Weighted cluster bounds for the Kondo–Hubbard model on the three-leg ladder at n = 1

Spin-½ electrons move on an infinite one-dimensional lattice with sites A, B and C in each cell. Each site i also has a localized spin ½, labelled i′. Each cell's bonds, with the far end's cell offset in brackets, are of three types:
  α (legs): A–A(1), C–C(1)
  β (legs): B–B(1)
  γ (rungs): A–B, B–C
Coordination numbers are 3 for A and C, and 4 for B.

  H = −Σ_bonds t T_ij + Σ_sites [(U/2) q_i² + J_K S_i·S_i′],

with T_ij = Σ_σ (c†_iσ c_jσ + h.c.), q_i = n_i − 1 and S_i the spin at i. Here t = 1, U = 8 and J_K = 6. There is n = 1 electron per site, and e is the ground-state energy per site. How well do clusters of 2 to 5 sites, and stars, bound e from below?

Bounds are rounded outwards (lower ones down, upper ones up), and levels are rounded down unless marked “about”. Unless stated otherwise, gaps and percentages come from the printed numbers.

Single bonds. Sharing each site's terms equally among its bonds writes H as a sum of two-site operators h.
  α, 2 per cell (1 = A, 2 = A): h = −T_12 + 2(S_1·S_1′ + S_2·S_2′) + (4/3)(q_1² + q_2²). With N = 0 to 4 electrons the lowest levels are 8/3, 5/6 − √3 ≥ −0.8988, 1/3 − (4/3)√7 ≥ −3.1944, 5/6 − √3 ≥ −0.8988 and 8/3.
  β, 1 per cell (1 = B, 2 = B): h = −T_12 + 1.5(S_1·S_1′ + S_2·S_2′) + (q_1² + q_2²). The levels are 2, 0.625 − 0.25√37 ≥ −0.8957, −2.5270, 0.625 − 0.25√37 ≥ −0.8957 and 2.
  γ, 2 per cell (1 = A, 2 = B): h = −T_12 + 2 S_1·S_1′ + (4/3) q_1² + 1.5 S_2·S_2′ + q_2². The levels are 7/3, −1.0044, −2.8533, −1.0044 and 7/3.
The minima add, so e ≥ [2 × (−3.1944) − 2.527 + 2 × (−2.8533)]/3 ≥ −4.8742.

Stars. Give each site its own terms and half of each of its bonds. Its neighbours then enter through a single orbital 2, with hopping ½√(Σt²).
  A and C: Σt² = 3 × 1², so h = −√0.75 T_12 + 6 S_1·S_1′ + 4 q_1², with lowest levels 4, −0.25 − 0.25√301 ≥ −4.58734, −4.59123, −0.25 − 0.25√301 ≥ −4.58734 and 4 for N = 0 to 4.
  B: Σt² = 4 × 1², so h = −T_12 + 6 S_1·S_1′ + 4 q_1², with lowest levels 4, −0.25 − 0.25√305 ≥ −4.61607, −4.62296, −0.25 − 0.25√305 ≥ −4.61607 and 4 for N = 0 to 4.
So e ≥ [2 × (−4.59123) − 4.62296]/3 ≥ −4.60181.

Upper bounds come from trial states. Uncorrelated sites, filled at random so as to minimize just the on-site terms, have energy −4.5. A Fermi sea among frozen local spins (hardly any net spin) gives e ≤ −1.79160. Matrix-product states of bond dimension 16, 40 and 100 give e ≤ −4.58183, −4.59805 and −4.59912. A gap is the distance from a lower bound to −4.59912, relative to the energy −4.5 + 4.59912 = 0.09912 gained over the uncorrelated sites.

Anderson's clusters. Averaging a ground state over the lattice's symmetries keeps its energy and gives equivalent terms equal means. The equivalent sites are A ~ C. So if a cluster operator h has the same total coefficient, for each type of term, as one cell of H, then 3e = ⟨h⟩, which is at least the lowest level λ of h over all sectors of particle number and Sᶻ. Particle–hole symmetry makes a chemical potential unnecessary. A cluster's means refer to the lowest state of h, or to a mixture if there are several. Several clusters (I, II, …) may share h, and then their λ add. In equal sharing, each of them counts once for every symmetric copy that it has per cell. The table gives the lower bound on e when each total is shared equally, and when the shares are optimized. Sites are named by position, so B1 is site B of cell 1.
row | sites | shape | bonds | largest sector | equal weights | optimized | gap | seconds
(a) | A0 B0 A1; A0 B0 B1 | path; path | 1α 1γ; 1β 1γ | 56 | −4.77649 | −4.67859 | 80% | 0.2
(b) | A0 B0 A1 B1 | 4-ring | 1α 1β 2γ | 346 | −4.67614 | −4.67614 | 78% | <0.1
(c) | A0 B0 C0 A1 B1 | 4-ring, one dangling site | 1α 1β 3γ | 2252 | −4.71578 | −4.66316 | 65% | 3
(d) | A0 B0 A1 B1 A2 | 4-ring, one dangling site | 2α 1β 2γ | 2252 | −4.67061 | −4.63451 | 36% | 4
With equal weights (c) loses to some smaller cluster. No row reaches the star bound.

Number the sites as listed, from 1. Row (a) has bonds α 13, γ 12 in I and β 23, γ 12 in II. In its certificate, h is the sum over rows of the coefficient times the average of the operators.
operators | equal share | mean at equal shares (uncertified) | optimized coefficient, rounded
T_ij on γ bonds, total −2:
  I: T_12 | 1/2 | 0.26 | −1.33
  II: T_12 | 1/2 | 0.26 | −0.67
S_i·S_i′ on A and C, total 12:
  I: S_1·S_1′ | 1/3 | −0.70 | 11.62
  I: S_3·S_3′ | 1/3 | −0.72 | 0.38
  II: S_1·S_1′ | 1/3 | −0.74 | 0
q_i² on A and C, total 8:
  I: q_1² | 1/3 | 0.05 | 8.23
  I: q_3² | 1/3 | 0.04 | −0.23
  II: q_1² | 1/3 | 0.01 | 0
S_i·S_i′ on B, total 6:
  I: S_2·S_2′ | 1/3 | −0.74 | 0
  II: S_2·S_2′ | 1/3 | −0.70 | 5.81
  II: S_3·S_3′ | 1/3 | −0.72 | 0.19
q_i² on B, total 4:
  I: q_2² | 1/3 | 0.02 | 0
  II: q_2² | 1/3 | 0.05 | 4.11
  II: q_3² | 1/3 | 0.04 | −0.11
The terms that leave no choice add −2 T_13 on I; −T_23 on II.
With 0, 1, 2, … electrons the lowest levels are about 8.00, −9.28, −9.356, −9.357, −9.356, −9.28, 8.00 on I; 4.00, −4.634, −4.678, −4.679, −4.678, −4.634, 4.00 on II. The proved minima give e ≥ [−9.35662 − 4.67916]/3 ≥ −4.67860. Keeping more decimals of the minima gives −4.67859. Equal weights let ⟨S_2·S_2′⟩ in II exceed ⟨S_2·S_2′⟩ in I by 0.04, and the optimum brings both to about −0.73.

Reweighting (a) gains 0.09790, or 55% of its gap at equal weights. By the unrounded bounds of separate runs, reweighting only q_i² gives 82% of that gain, only S_i·S_i′ gives 63% and only T_ij gives under 1%. Reweighting all but q_i² gives 66%, all but S_i·S_i′ gives 89% and all but T_ij gives 92%.

The gap 0.07947 of (a) splits among the terms of H by the difference of their uncertified means:
term | coefficient per site | mean in the bound | in the best trial state | part of the gap
T_ij on α bonds | −2/3 | 0.2621 | 0.1202 | 0.095
T_ij on β bonds | −1/3 | 0.2621 | 0.1202 | 0.047
T_ij on γ bonds | −2/3 | 0.1698 | 0.1202 | 0.033
S_i·S_i′ on A and C | 4 | −0.7316 | −0.7418 | −0.041
q_i² on A and C | 8/3 | 0.0216 | 0.0105 | −0.030
S_i·S_i′ on B | 2 | −0.7316 | −0.7391 | −0.015
q_i² on B | 4/3 | 0.0216 | 0.0140 | −0.010

Result: −4.60181 ≤ e ≤ −4.59912, a gap of 2.7%. The lower bound comes from the stars, as worked above.